The first gap of a non-separable three-dimensional optical lattice, without searching the zone

An atom in the infinite continuum has H = −(∂x² + ∂y² + 1.5∂z²) + V, of period 2π in each coordinate, with

V = −0.8 C₁ − C₂ − 0.6 C₃ + 0.1 C₄
C₁ = cos x
C₂ = cos y
C₃ = cos z
C₄ = cos 2x cos y cos z

All quantities are dimensionless, and Eₙ(k) is the nth Bloch level. Bound Δ = min E₂(k) − max E₁(k).

Bounds are rounded outwards (lower ones down, upper ones up). Percentages and bounds on Δ come from the printed numbers.

First compare with separable potentials. For factors in [−1, 1], a product falls short of 1 by at most the sum of their shortfalls, and is at most the mean of their squares. Both bounds are exact at the origin:

−2 + cos 2x + cos y + cos z ≤ C₄ ≤ 1/2 + (1/6) cos 4x + (1/6) cos 2y + (1/6) cos 2z
V ≥ V₋ = −0.2 − 0.8 cos x + 0.1 cos 2x − 0.9 cos y − 0.5 cos z
V ≤ V₊ = 0.05 − 0.8 cos x + (1/60) cos 4x − cos y + (1/60) cos 2y − 0.6 cos z + (1/60) cos 2z

Their bands are sums of one-dimensional bands, whose edges are periodic or antiperiodic levels. Leaving out the constants:

axis | V₋: band 1 starts above | V₋: band 2 starts above | V₊: band 1 ends below
x | −0.249 | 0.531 | −0.215
y | −0.319 | 0.576 | −0.344
z | −0.080 | 0.602 | 0.050

So E₁ ≤ 0.05 − 0.215 − 0.344 + 0.05 = −0.459 and, exciting along z, E₂ ≥ −0.2 − 0.249 − 0.319 + 0.602 = −0.166. That proves Δ ≥ 0.293.

Next put walls at x, y, z = ±π. Every Bloch state is allowed by free (Neumann) walls, and every state within hard (Dirichlet) walls obeys any Bloch condition. So at all k, E₂ is at least the second free level N₂, and E₁ at most the first hard level D₁. The box's states separate by parity. Term by term V ≥ −(0.8×1 + 1×1 + 0.6×1 + 0.1×1) = −2.5, and subdividing the cell proves V ≥ v = −2.31.

The factor cosⁿ(x/2) vanishes on the walls, and has ⟨−∂x²⟩ = n²/(8n − 4) and ⟨cos hx⟩ = n!²/[(n − h)!(n + h)!]. The product with n = 2, 2 and 1 has kinetic energy 1/3 + 1/3 + 3/8, and ⟨C₁⟩ = 2/3, ⟨C₂⟩ = 2/3, ⟨C₃⟩ = 1/2 and ⟨C₄⟩ = 1/18. So D₁ ≤ −0.452.

N₂ is the least of the second all-even free level and the other parities' lowest ones.

In large bases of sines and cosines, Ritz's method and a Schur complement, with V ≥ −2.31 on the omitted functions, give:

walls | first function | its energy | lowest level | second level
free | 1 | 0 | [−0.750, −0.749] | [0.722, 0.723]
free | sin(z/2) | 0.675 | [−0.00155, −0.00154] | –
free | sin(y/2) | 0.75 | [0.219, 0.220] | –
free | sin(x/2) | 0.65 | [0.058, 0.059] | –
free | sin(y/2) sin(z/2) | 1.425 | [0.976, 0.977] | –
free | sin(x/2) sin(z/2) | 1.325 | [0.822, 0.823] | –
free | sin(x/2) sin(y/2) | 1.4 | [1.037, 1.038] | –
free | sin(x/2) sin(y/2) sin(z/2) | 2.075 | [1.789, 1.790] | –
hard | cos(x/2) cos(y/2) cos(z/2) | −0.325 | [−0.50902, −0.50901] | –

So N₂ ≥ −0.00155, from the sin(z/2) level, D₁ ≤ −0.50901, and Δ ≥ 0.50746. Conversely, E₂ ≤ −0.00154 at k = (0, 0, 1/2) and E₁ ≥ −0.50902 at (1/2, 1/2, 1/2), so Δ ≤ 0.50748. Reflected in the walls, a box's states are Bloch states, and here the walls lose nothing within the precision. Smaller bases, with at least one function for each level, fall short of that upper bound on Δ as follows.

kinetic energy up to | free functions | N₂ ≥ | D₁ ≤ | Δ ≥ | relative shortfall | time
1 | 10 | −1.37 | −0.32 | −1.05 | 307% | 31 ms
2.5 | 28 | −0.25 | −0.32 | 0.07 | 86% | 0.1 s
5 | 65 | −0.009 | −0.505 | 0.496 | 2.3% | 41 ms
10 | 158 | −0.00158 | −0.50899 | 0.50741 | 0.014% | 44 ms

Moving one pair of walls to 0 and 2π gives N₂ ≥ −0.704 and D₁ ≤ 0.246 for x; N₂ ≥ −0.719 and D₁ ≤ 0.426 for y; N₂ ≥ −0.588 and D₁ ≤ 0.075 for z. Each of these fails to separate the bands.